Lehmann's and Ritz's bounds from two functions for a Coulomb-plus-linear potential in three dimensions

(a) A particle in three dimensions has H = −∇² + V with V = r/20 − 4/r (ħ²/2m = 1). E₀ < E₁ < … are its levels among radial states. Enclose E₀ and E₁ with 2 × 2 matrices.
(b) As in (a), with V = r/10 − 4/r.
(c) As in (a), with V = r − 4/r.

Bounds, including those on roots, are rounded outwards (lower ones down, upper ones up). Percentage gaps come from the rounded numbers as printed.

(a) Here ∇²ψ = ψ″ + 2ψ′/r, with weight r².

The Coulomb potential V₀ = −5/r has levels eₙ = −25/(4(n + 1)²). Since
  r(V − V₀ − 4/9) = r²/20 − 4r/9 + 1 = (1/20)(r − 40/9)² + 1/81 ≥ 0
min–max gives E₂ ≥ −25/36 + 4/9 = −1/4.

Put K = H + 1/4, and take χ₁ = φ = e^(−r) and χ₂ = rφ. Then Kχ₁ = (r/20 − 3/4 − 2/r)φ and Kχ₂ = (r²/20 − 3r/4 − 2/r)φ. Averaging over the normalized φ², ⟨rⁿ⁺¹⟩/⟨rⁿ⟩ = (n + 3)/2, so ⟨1/r²⟩ = 2, ⟨1/r⟩ = 1, ⟨r⟩ = 3/2, ⟨r²⟩ = 3, ⟨r³⟩ = 15/2 and ⟨r⁴⟩ = 45/2. Then
  A₁₁ = (χ₁, Kχ₁) = ⟨r/20 − 3/4 − 2/r⟩ = 3/40 − 3/4 − 2 = −107/40
  A₁₂ = (χ₁, Kχ₂) = ⟨r²/20 − 3r/4 − 2/r⟩ = 3/20 − 9/8 − 2 = −119/40
  A₂₂ = (χ₂, Kχ₂) = ⟨r³/20 − 3r²/4 − 2⟩ = 3/8 − 9/4 − 2 = −31/8
  B₁₁ = (Kχ₁, Kχ₁) = ⟨r²/400 − 3r/40 + 29/80 + 3/r + 4/r²⟩ = 3/400 − 9/80 + 29/80 + 3 + 8 = 4503/400
  B₁₂ = (Kχ₁, Kχ₂) = ⟨r³/400 − 3r²/40 + 37r/80 + 7/5 + 3/(2r) + 4/r²⟩ = 3/160 − 9/40 + 111/160 + 7/5 + 3/2 + 8 = 911/80
  B₂₂ = (Kχ₂, Kχ₂) = ⟨r⁴/400 − 3r³/40 + 9r²/16 − r/5 + 3 + 4/r²⟩ = 9/160 − 9/16 + 27/16 − 3/10 + 3 + 8 = 1901/160
and the overlaps are S = [[1, 3/2], [3/2, 3]]. A is negative definite, with determinant 303/200.

Write E = −1/4 − s. Ritz's det(A + sS) = 0 is 150s² − 595s + 303 = 0, with roots of at least 101/30 and 0.6. Lehmann's det(B + sA) = 0 is 96960s² − 489570s + 260993 = 0, with roots of at most 4.4435 and 0.6058. The latter is Ritz's method for 1/K on the vectors Kχ, and gives lower bounds on E₀ and E₁, since K has no third negative level.

So −4.6935 ≤ E₀ ≤ −3.6166 and −0.8558 ≤ E₁ ≤ −0.8500, gaps of 35% and 0.19% of the numerical spacing. The uncertified numerical values are −3.96262 and −0.85451.

(b) The Coulomb potential V₀ = −6/r has levels eₙ = −9/(n + 1)². Since
  r(V − V₀ − 8/9) = r²/10 − 8r/9 + 2 = (1/10)(r − 40/9)² + 2/81 ≥ 0
min–max gives E₂ ≥ −1 + 8/9 = −1/9.

Put K = H + 1/9, and take χ₁ = φ = e^(−r) and χ₂ = rφ. Then Kχ₁ = (r/10 − 8/9 − 2/r)φ and Kχ₂ = (r²/10 − 8r/9 − 2/r)φ. Averaging over the normalized φ², ⟨rⁿ⁺¹⟩/⟨rⁿ⟩ = (n + 3)/2, so ⟨1/r²⟩ = 2, ⟨1/r⟩ = 1, ⟨r⟩ = 3/2, ⟨r²⟩ = 3, ⟨r³⟩ = 15/2 and ⟨r⁴⟩ = 45/2. Then
  A₁₁ = (χ₁, Kχ₁) = ⟨r/10 − 8/9 − 2/r⟩ = 3/20 − 8/9 − 2 = −493/180
  A₁₂ = (χ₁, Kχ₂) = ⟨r²/10 − 8r/9 − 2/r⟩ = 3/10 − 4/3 − 2 = −91/30
  A₂₂ = (χ₂, Kχ₂) = ⟨r³/10 − 8r²/9 − 2⟩ = 3/4 − 8/3 − 2 = −47/12
  B₁₁ = (Kχ₁, Kχ₁) = ⟨r²/100 − 8r/45 + 158/405 + 32/(9r) + 4/r²⟩ = 3/100 − 4/15 + 158/405 + 32/9 + 8 = 94843/8100
  B₁₂ = (Kχ₁, Kχ₂) = ⟨r³/100 − 8r²/45 + 239r/405 + 71/45 + 16/(9r) + 4/r²⟩ = 3/40 − 8/15 + 239/270 + 71/45 + 16/9 + 8 = 2545/216
  B₂₂ = (Kχ₂, Kχ₂) = ⟨r⁴/100 − 8r³/45 + 64r²/81 − 2r/5 + 32/9 + 4/r²⟩ = 9/40 − 4/3 + 64/27 − 3/5 + 32/9 + 8 = 2639/216
and the overlaps are S = [[1, 3/2], [3/2, 3]]. A is negative definite, with determinant 16483/10800.

Write E = −1/9 − s. Ritz's det(A + sS) = 0 is 8100s² − 32760s + 16483 = 0, with roots of at least 311/90 and 53/90. Lehmann's det(B + sA) = 0 is 5340492s² − 27444186s + 14804479 = 0, with roots of at most 4.5265 and 0.6125.

So −4.6377 ≤ E₀ ≤ −3.5666 and −0.7237 ≤ E₁ ≤ −0.7000, gaps of 33% and 0.74% of the numerical spacing. The uncertified numerical values are −3.92546 and −0.71621.

(c) The Coulomb potential V₀ = −8/r has levels eₙ = −16/(n + 1)². Since
  r(V − V₀ − 4) = r² − 4r + 4 = (r − 2)² ≥ 0
min–max gives E₂ ≥ −16/9 + 4 = 20/9.

Put K = H − 20/9, and take χ₁ = φ = e^(−4r/3) and χ₂ = rφ. Then Kχ₁ = (r − 4 − 4/(3r))φ and Kχ₂ = (r² − 4r + 4/3 − 2/r)φ. Averaging over the normalized φ², ⟨rⁿ⁺¹⟩/⟨rⁿ⟩ = 3(n + 3)/8, so ⟨1/r²⟩ = 32/9, ⟨1/r⟩ = 4/3, ⟨r⟩ = 9/8, ⟨r²⟩ = 27/16, ⟨r³⟩ = 405/128 and ⟨r⁴⟩ = 3645/512. Then
  A₁₁ = (χ₁, Kχ₁) = ⟨r − 4 − 4/(3r)⟩ = 9/8 − 4 − 16/9 = −335/72
  A₁₂ = (χ₁, Kχ₂) = ⟨r² − 4r + 4/3 − 2/r⟩ = 27/16 − 9/2 + 4/3 − 8/3 = −199/48
  A₂₂ = (χ₂, Kχ₂) = ⟨r³ − 4r² + 4r/3 − 2⟩ = 405/128 − 27/4 + 3/2 − 2 = −523/128
  B₁₁ = (Kχ₁, Kχ₁) = ⟨r² − 8r + 40/3 + 32/(3r) + 16/(9r²)⟩ = 27/16 − 9 + 40/3 + 128/9 + 512/81 = 34427/1296
  B₁₂ = (Kχ₁, Kχ₂) = ⟨r³ − 8r² + 16r − 2 + 56/(9r) + 8/(3r²)⟩ = 405/128 − 27/2 + 18 − 2 + 224/27 + 256/27 = 27005/1152
  B₂₂ = (Kχ₂, Kχ₂) = ⟨r⁴ − 8r³ + 56r²/3 − 44r/3 + 160/9 − 16/(3r) + 4/r²⟩ = 3645/512 − 405/16 + 63/2 − 33/2 + 160/9 − 64/9 + 128/9 = 99973/4608
and the overlaps are S = [[1, 9/8], [9/8, 27/16]]. A is negative definite, with determinant 16801/9216.

Write E = 20/9 − s. Ritz's det(A + sS) = 0 is 3888s² − 24048s + 16801 = 0, with roots of at least 5.38 and 0.8. Lehmann's det(B + sA) = 0 is 21774096s² − 180491652s + 320110717 = 0, with roots of at most 5.72 and 2.58.

So −3.50 ≤ E₀ ≤ −3.15 and −0.36 ≤ E₁ ≤ 1.43, gaps of 7.7% and 39% of the numerical spacing. The uncertified numerical values are −3.288 and 1.286.